The saturation field of the spin-1 XX J₁–J₂ chain with single-ion anisotropy

Each site n ∈ ℤ has a spin Sₙ of length 1 (ħ = 1), and

H = H₀ − h Sᶻ_total, with H₀ = Σₙ [SˣₙSˣₙ₊₁ + SʸₙSʸₙ₊₁ + 0.5 (SˣₙSˣₙ₊₂ + SʸₙSʸₙ₊₂) − (Sᶻₙ)²].

Bracket h_sat, the least h at which the polarized state is a ground state.

Bounds and percentage ranges are rounded outwards (lower ends down, upper ends up). Excesses come from the printed numbers.

The polarized state has ⟨H₀⟩ = −1 per site. A magnon (one spin lowered by a step) of momentum k costs h + T(k), with T(k) = 1 + 2 cos k + cos 2k.

With u = cos k, h + T = h + 2u² + 2u. This is h + 4 at k = 0 and h at k = π. Over all k, the largest root in h occurs at cos k = −1/2. Below it a magnon lowers the energy, so h_sat ≥ h₁ = 0.5, where h + T = 2(u + 0.5)².

For each spin let ν = s − Sᶻ and β = S⁺/√(2s). Then, summing the quadratic form over sites, H = const + β†(h + T)β + V, with

V = Σₙ (h − 1) νₙ(νₙ − 1)/2.

At h = 0.5, with |A|² = A†A, β†(h + T)β = Σₙ [(1/4) |S⁺ₙ + S⁺ₙ₊₁ + S⁺ₙ₊₂|²]. Magnons attract through νₙ(νₙ − 1), so h₁ might not suffice.

N magnons that change H₀ by E prove h_sat ≥ −E/N. A site named twice is lowered twice. On Bloch sums of the magnon pairs S₁S₁, S₁S₂, S₁S₃ and S₁S₄ with momentum 0, H₀ changes by [[0, 2, 1, 0], [2, 3, 2, 1], [1, 2, 2, 2], [0, 1, 2, 2]], with lowest level at most −1.1145, so h_sat ≥ 0.5572, above h₁. Each row below limits the span from the first magnon to the last, in sites, which cramps the larger N.

N | greatest span | states | momentum | mean span | h_sat ≥ | above h₁?
2 | 48 | 49 | 0 | 1.1 | 0.5965 | yes
3 | 24 | 324 | 0 | 3.8 | 0.5653 | yes
4 | 12 | 430 | 0 | 7.0 | 0.5745 | yes
5 | 8 | 378 | 0 | 5.7 | 0.5174 | yes
6 | 6 | 216 | 0 | 4.9 | 0.4474 | no

The two magnons favour S₁S₁ (60%), S₁S₄ (14%) and S₁S₂ (13%), with the rest spread over other configurations.

From above, H is the sum of the translates of

K = (1/2) (Sˣ₁Sˣ₂ + Sʸ₁Sʸ₂ + Sˣ₂Sˣ₃ + Sʸ₂Sʸ₃ + Sˣ₁Sˣ₃ + Sʸ₁Sʸ₃) − (1/3) [(Sᶻ₁)² + (Sᶻ₂)² + (Sᶻ₃)²] − h[(1/3) (Sᶻ₁ + Sᶻ₂ + Sᶻ₃)],

whose polarized state lies below all its states with 1, 2, 3 and 4 magnons beyond h ≈ 0.500, 0.703, 0.667 and 0.351 respectively (no larger number needs more than the highest of these), so h_sat ≤ 0.703. Longer runs of sites, and added terms that cancel between translates, give these upper bounds:

cluster | equal shares | best terms added | excess over 0.5965 | time
S₁S₂S₃ | 0.703 | 0.703 | 18% | 0.06 s
S₁…S₄ | 0.816 | 0.657 | 10% | 0.1 s
S₁…S₅ | 0.797 | 0.643 | 7.8% | 0.3 s

So 0.5965 ≤ h_sat ≤ 0.643, which exceeds h₁ by 19.3 to 28.6%. The lower bound comes from the row with N = 2 and greatest span 48, and the upper from the row S₁…S₅, by separate certificates that are not printed.